5 spin-polarized fermions with Coulomb and linear forces in 2D

In the 2D continuum (ħ = 1), 5 spin-polarized fermions have H = Σ pᵢ²/2 + Σ (−1/rᵢⱼ + 2rᵢⱼ), with 10 pairs. Bound the lowest energy E at zero total momentum.

Final and intermediate bounds are rounded outwards (lower ones down, upper ones up), with their coefficients rounded in the safe direction. Gaps come from the printed numbers.

1. Hall and Post's identity. At zero total momentum Σ pᵢ² = Σ (pᵢ − pⱼ)²/5, so H is 2/5 of a sum over pairs of h = −∇² − 5/(2r) + 5r. All 10 pairs are odd in r.

2. A Coulomb envelope. Positive powers of r are convex in 1/r, so they lie above their tangents, and −∇² − g/r ≥ −g²/(2ℓ + 1)² at angular momentum ℓ.
Touching at r = 0.8, h ≥ −∇² + 8 − 5.7/r ≥ 8 − 5.7²/9 = 4.39 for odd pairs.
So E ≥ 4·4.39 = 17.56.

3. Local energies. If φu > 0 and Q = r(h − ε)(φu)/φ ≥ 0, then h ≥ ε at that angular momentum, by Barta's inequality. The polynomial u is the series solution of Q = 0, cut off and rounded down.
Odd pairs are lowest at ℓ = 1.
ε = 4.8, φ = r·exp(−2.4r): Q = −ru″ − (3 − 4.8r)u′ + (4.7 − 10.56r + 5r²)u.
Then u = 1 + 1.56r gives Q ≥ 0.02 + 4.26r − 11.48r² + 7.8r³ ≥ 0, as 11.48² ≤ 4·4.26·7.8.
ε = 5.0, φ = r·exp(−3.3r): Q = −ru″ − (3 − 6.6r)u′ + (7.4 − 15.89r + 5r²)u.
Then u = 1 + 2.4r + 2.2r² gives Q ≥ 0.2 + 0.11r + 12.1r² − 23.0r³ + 11r⁴ ≥ 0, as 23.0² ≤ 4·12.1·11.
ε = 5.29, φ = r·exp(−3.7r): Q = −ru″ − (3 − 7.4r)u′ + (8.6 − 18.98r + 5r²)u.
Then u = 1 + 2.866r + 3.359r² + 1.946r³ gives Q ≥ 0.002 + 0.004r + 0.01392r² + 10.512r³ − 20.141r⁴ + 9.73r⁵ ≥ 0, as 20.141² ≤ 4·10.512·9.73.
ε = 5.35, φ = r·exp(−4.1r): Q = −ru″ − (3 − 8.2r)u′ + (9.8 − 22.16r + 5r²)u.
Then u = 1 + 3.266r + 4.578r² + 3.504r³ + 1.475r⁴ gives Q ≥ 0.002 + 0.004r + 0.00904r² + 0.01912r³ + 8.0763r⁴ − 15.166r⁵ + 7.375r⁶ ≥ 0, as 15.166² ≤ 4·8.0763·7.375.
The first polynomial gives E ≥ 4·4.8 = 19.2, and the last E ≥ 4·5.35 = 21.4.

4. A trial state. Fill the unit oscillator's orbitals, labelled by right and left circular quanta: (0,0) (1,0) (0,1) (2,0) (1,1) for all spins parallel. The pair distribution follows from the form factors ⟨a|e^(ik·r)|b⟩, quoted without e^(−x/2), where x = k²/2. Each mode contributes the Laguerre polynomial Lₙ(y) on the diagonal, and the squared modulus (m!/n!)y^(n−m)[Lₘ^(n−m)(y)]² between m < n quanta, with y = x/2. The squared form factors between different orbitals are x/2 for (0,0)(1,0), (0,0)(0,1); x²/8 for (0,0)(2,0); x²/4 for (0,0)(1,1), (1,0)(0,1); x − x²/2 + x³/16 for (1,0)(2,0); x/2 − x²/2 + x³/8 for (1,0)(1,1), (0,1)(1,1); x³/16 for (0,1)(2,0); x²/2 − x³/4 + x⁴/32 for (2,0)(1,1).
The diagonal form factors sum to 5 − 3x + 3x²/8, whose square is 25 − 30x + 51x²/4 − 9x³/4 + 9x⁴/64.
Exchange removes the sum of all squared moduli, 5 + 5x²/2 − x³/2 + 9x⁴/64.
Halving the rest, Σ⟨e^(ik·rᵢⱼ)⟩ = (10 − 15x + 41x²/8 − 7x³/8)e^(−x). By Fourier transformation, xʲe^(−x) adds to ⟨rˢ⟩ the Gaussian's value times (−s/2)(1 − s/2)…(j − 1 − s/2).
In Σ⟨1/rᵢⱼ⟩ the powers of x count as 1, 1/2, 3/4, 15/8 times √(π/2), which gives (10 − 15/2 + 123/32 − 105/64)·√(π/2) ≥ 5.8944.
In Σ⟨rᵢⱼ⟩ the powers of x count as 1, −1/2, −1/4, −3/8 times √(π/2), which gives (10 + 15/2 − 41/32 + 21/64)·√(π/2) ≤ 20.739.
No particle can lose a quantum, so the centre of mass is in its ground state, and the relative motion has the oscillator energy 6 + 4 = 10, half of it kinetic.

5. The upper bound. Stretching that state by t gives ⟨H⟩ ≤ 5/t² − 5.8944/t + 41.478t. At t = 0.55, E ≤ 28.63.

Result: 21.4 ≤ E ≤ 28.63. Relative to the trial state's kinetic energy, 5/0.55² ≈ 16.5, the gaps are 67.1% (Coulomb envelope), 57.2% (first polynomial) and 43.8% (last polynomial). The pair's numerical solution, which guided each ε, would give 21.77 (uncertified).

Second case. 5 spin-polarized fermions have H = Σ pᵢ²/2 + Σ (−1/rᵢⱼ + 5rᵢⱼ), with 10 pairs.

1. Hall and Post's identity. At zero total momentum Σ pᵢ² = Σ (pᵢ − pⱼ)²/5, so H is 2/5 of a sum over pairs of h = −∇² − 5/(2r) + 25r/2. All 10 pairs are odd in r.

2. A Coulomb envelope.
Touching at r = 0.6, h ≥ −∇² + 15 − 7/r ≥ 15 − 7²/9 ≥ 9.555 for odd pairs.
So E ≥ 4·9.555 = 38.22.

3. Local energies.
Odd pairs are lowest at ℓ = 1.
ε = 10.4, φ = r·exp(−3.2r): Q = −ru″ − (3 − 6.4r)u′ + (7.1 − 20.64r + 12.5r²)u.
Then u = 1 + 2.36r gives Q ≥ 0.02 + 11.22r − 36.22r² + 29.5r³ ≥ 0, as 36.22² ≤ 4·11.22·29.5.
ε = 11.0, φ = r·exp(−4.1r): Q = −ru″ − (3 − 8.2r)u′ + (9.8 − 27.81r + 12.5r²)u.
Then u = 1 + 3.266r + 3.872r² gives Q ≥ 0.002 + 0.002r + 23.118r² − 66.856r³ + 48.4r⁴ ≥ 0, as 66.856² ≤ 4·23.118·48.4.
ε = 11.2, φ = r·exp(−4.7r): Q = −ru″ − (3 − 9.4r)u′ + (11.6 − 33.29r + 12.5r²)u.
Then u = 1 + 3.86r + 5.97r² + 4.36r³ gives Q ≥ 0.02 + 0.01r + 0.0886r² + 23.03r³ − 70.52r⁴ + 54.5r⁵ ≥ 0, as 70.52² ≤ 4·23.03·54.5.
ε = 11.36, φ = r·exp(−5.4r): Q = −ru″ − (3 − 10.8r)u′ + (13.7 − 40.52r + 12.5r²)u.
Then u = 1 + 4.56r + 8.9r² + 9.45r³ + 5.50r⁴ gives Q ≥ 0.02 + 0.1488r² + 0.017r³ + 41.28r⁴ − 104.8r⁵ + 68.75r⁶ ≥ 0, as 104.8² ≤ 4·41.28·68.75.
The first polynomial gives E ≥ 4·10.4 = 41.6, and the last E ≥ 4·11.36 = 45.44.

4. A trial state. As in the last case.

5. The upper bound. Stretching that state by t gives ⟨H⟩ ≤ 5/t² − 5.8944/t + 103.70t. At t = 0.42, E ≤ 57.87.

Result: 45.44 ≤ E ≤ 57.87. Relative to the trial state's kinetic energy, 5/0.42² ≈ 28.3, the gaps are 69.4% (Coulomb envelope), 57.5% (first polynomial) and 43.9% (last polynomial). The pair's numerical solution would give 46.26 (uncertified).

Third case. 5 spin-polarized fermions have H = Σ pᵢ²/2 + Σ (−1/rᵢⱼ + 12rᵢⱼ), with 10 pairs.

1. Hall and Post's identity. At zero total momentum Σ pᵢ² = Σ (pᵢ − pⱼ)²/5, so H is 2/5 of a sum over pairs of h = −∇² − 5/(2r) + 30r. All 10 pairs are odd in r.

2. A Coulomb envelope.
Touching at r = 0.48, h ≥ −∇² + 28.8 − 9.412/r ≥ 28.8 − 9.412²/9 ≥ 18.957 for odd pairs.
So E ≥ 4·18.957 ≥ 75.82.

3. Local energies.
Odd pairs are lowest at ℓ = 1.
ε = 20.3, φ = r·exp(−4.2r): Q = −ru″ − (3 − 8.4r)u′ + (10.1 − 37.94r + 30r²)u.
Then u = 1 + 3.3r gives Q ≥ 0.2 + 23.1r − 95.3r² + 99r³ ≥ 0, as 95.3² ≤ 4·23.1·99.
ε = 21.3, φ = r·exp(−5.3r): Q = −ru″ − (3 − 10.6r)u′ + (13.4 − 49.39r + 30r²)u.
Then u = 1 + 4.4r + 7.0r² gives Q ≥ 0.2 + 0.21r + 54.8r² − 214r³ + 210r⁴ ≥ 0, as 214² ≤ 4·54.8·210.
ε = 22.0, φ = r·exp(−6.3r): Q = −ru″ − (3 − 12.6r)u′ + (16.4 − 61.69r + 30r²)u.
Then u = 1 + 5.466r + 12.10r² + 13.07r³ gives Q ≥ 0.002 + 0.024r + 0.11246r² + 125.92r³ − 443.29r⁴ + 392.1r⁵ ≥ 0, as 443.29² ≤ 4·125.92·392.1.
ε = 22.2, φ = r·exp(−7.1r): Q = −ru″ − (3 − 14.2r)u′ + (18.8 − 72.61r + 30r²)u.
Then u = 1 + 6.26r + 16.7r² + 24.2r³ + 19.2r⁴ gives Q ≥ 0.02 + 0.37r + 0.7014r² + 0.293r³ + 195.3r⁴ − 668.2r⁵ + 576r⁶ ≥ 0, as 668.2² ≤ 4·195.3·576.
The first polynomial gives E ≥ 4·20.3 = 81.2, and the last E ≥ 4·22.2 = 88.8.

4. A trial state. As in the last case.

5. The upper bound. Stretching that state by t gives ⟨H⟩ ≤ 5/t² − 5.8944/t + 248.87t. At t = 0.32, E ≤ 110.05.

Result: 88.8 ≤ E ≤ 110.05. Relative to the trial state's kinetic energy, 5/0.32² ≈ 48.8, the gaps are 70.1% (Coulomb envelope), 59.1% (first polynomial) and 43.5% (last polynomial). The pair's numerical solution would give 90.40 (uncertified).